A ground-state bootstrap for a spin-½ chain with XYY and Z terms

Each site n ∈ ℤ has a spin ½, with Pauli matrices Xₙ, Yₙ, Zₙ, and

H = Σₙ [−XₙYₙ₊₁Yₙ₊₂ − Zₙ].

Without a trial state, bound ⟨Zₙ⟩ and the energy per site, e, in every translation-invariant ground state.

Bounds are rounded outwards (lower ones down, upper ones up). Widths and percentages come from the printed bounds.

A ground state is stationary and no local operator A can lower its energy, so ⟨[H, A]⟩ = 0 and ⟨A†[H, A]⟩ ≥ 0. Here

[H, Xₙ] = 2i(−Yₙ + Xₙ₋₂Yₙ₋₁Zₙ + Xₙ₋₁ZₙYₙ₊₁),
[H, Yₙ] = 2i(Xₙ − ZₙYₙ₊₁Yₙ₊₂),
[H, Zₙ] = 2i(−Xₙ₋₂Yₙ₋₁Xₙ − Xₙ₋₁XₙYₙ₊₁ + YₙYₙ₊₁Yₙ₊₂).

A semidefinite program over locally translation-invariant density matrices on four spins gives only ⟨Zₙ⟩ ≥ −1. Each line adds one equation, or the real part of one inequality, rescaled and with its strings translated to the origin. It was picked for its gain and brevity, from up to 12 violated ones tried at that step. Its value at the previous optimum and the program's new bound follow. Any last steps that gained almost nothing are left out.
- A = X₁X₂ + iY₁X₂ − Y₁Y₂: ⟨10Z₁ − 4Z₁Z₂ + 5X₁Y₂Y₃ + 2Y₁X₂Y₃⟩ ≥ 4 (was −14.00), and now ⟨Zₙ⟩ ≥ −0.081.
- A = 2X₂ + 2iY₂ + Z₁X₂: ⟨5Z₁ + 4Z₁Z₂ + 13X₁Y₂Y₃⟩ ≥ 8 (was 3.52), and now ⟨Zₙ⟩ ≥ −0.017.
- A = X₁X₂ + 2iY₁X₂ − Y₁Y₂: ⟨8Z₁ − 4Z₁Z₂ + 4X₁Y₂Y₃ + Y₁X₂Y₃⟩ ≥ 4 (was 3.35), and now ⟨Zₙ⟩ ≥ 0.043.

Starting afresh from ⟨Zₙ⟩ ≤ 1:
- A = Y₁X₂X₃: ⟨X₁X₂X₃ − Y₁X₂Y₃ − Y₁Y₂X₃ + Z₁Z₂Z₃ + X₁Z₃X₄ + Y₁Z₃Y₄⟩ = 0 (was 1.00), and now ⟨Zₙ⟩ ≤ 0.900.

Starting afresh from e ≤ 1.167:
- A = X₁X₂ + 2iY₁X₂ − Y₁Y₂: ⟨8Z₁ − 4Z₁Z₂ + 4X₁Y₂Y₃ + Y₁X₂Y₃⟩ ≥ 4 (was −11.77), and now e ≤ 0.001.
- A = 2X₂ + 2iY₂ + Z₁X₂: ⟨5Z₁ + 4Z₁Z₂ + 13X₁Y₂Y₃⟩ ≥ 8 (was −4.00), and now e ≤ −0.716.

The state may be averaged over complex conjugation and over the Pauli strings that commute with H, which settles many equations. With the remaining ones that fit the window (for single strings A within it), and the inequalities of all A on k adjacent spins, the bounds are as follows. Widths are those of e, relative to the estimate |e| ≈ 1.14867 from the trial state below.

spins | k | equations | ⟨Zₙ⟩ | e | width / |e| | time
3 | 1 | 0 | −0.317 to 1 | −1.415 to −0.632 | 68% | 0.05 s
4 | 2 | 2 | 0.168 to 0.900 | −1.165 to −0.825 | 30% | 0.09 s
5 | 3 | 11 | 0.773 to 0.888 | −1.1548 to −1.066 | 7.7% | 0.3 s
6 | 4 | 33 | 0.866 to 0.888 | −1.1548 to −1.1454 | 0.82% | 5 s

A matrix-product state of bond dimension 32 has ⟨Zₙ⟩ = 0.8798 and proves e ≤ −1.14867. On six spins:

conditions | ⟨Zₙ⟩
equations only | −0.888 to 0.888
equations, k = 1 | 0.335 to 0.888
equations, k = 2 | 0.527 to 0.888
equations, k = 3 | 0.782 to 0.888
equations, k = 4 | 0.866 to 0.888
e ≤ −1.14867 only | 0.810 to 0.913
equations, k = 4, e ≤ −1.14867 | 0.866 to 0.881

The interval from commutators, of width 0.022, is 4.7 times narrower than the one from the trial energy, of width 0.103. On six spins positivity alone gives e ≥ −1.1548, and commutators add nothing to these digits. Without a trial state, the best bounds are 0.866 ≤ ⟨Zₙ⟩ ≤ 0.888 and −1.1548 ≤ e ≤ −1.1454. They come from the first table's row for six spins. The programs' certificates are not printed.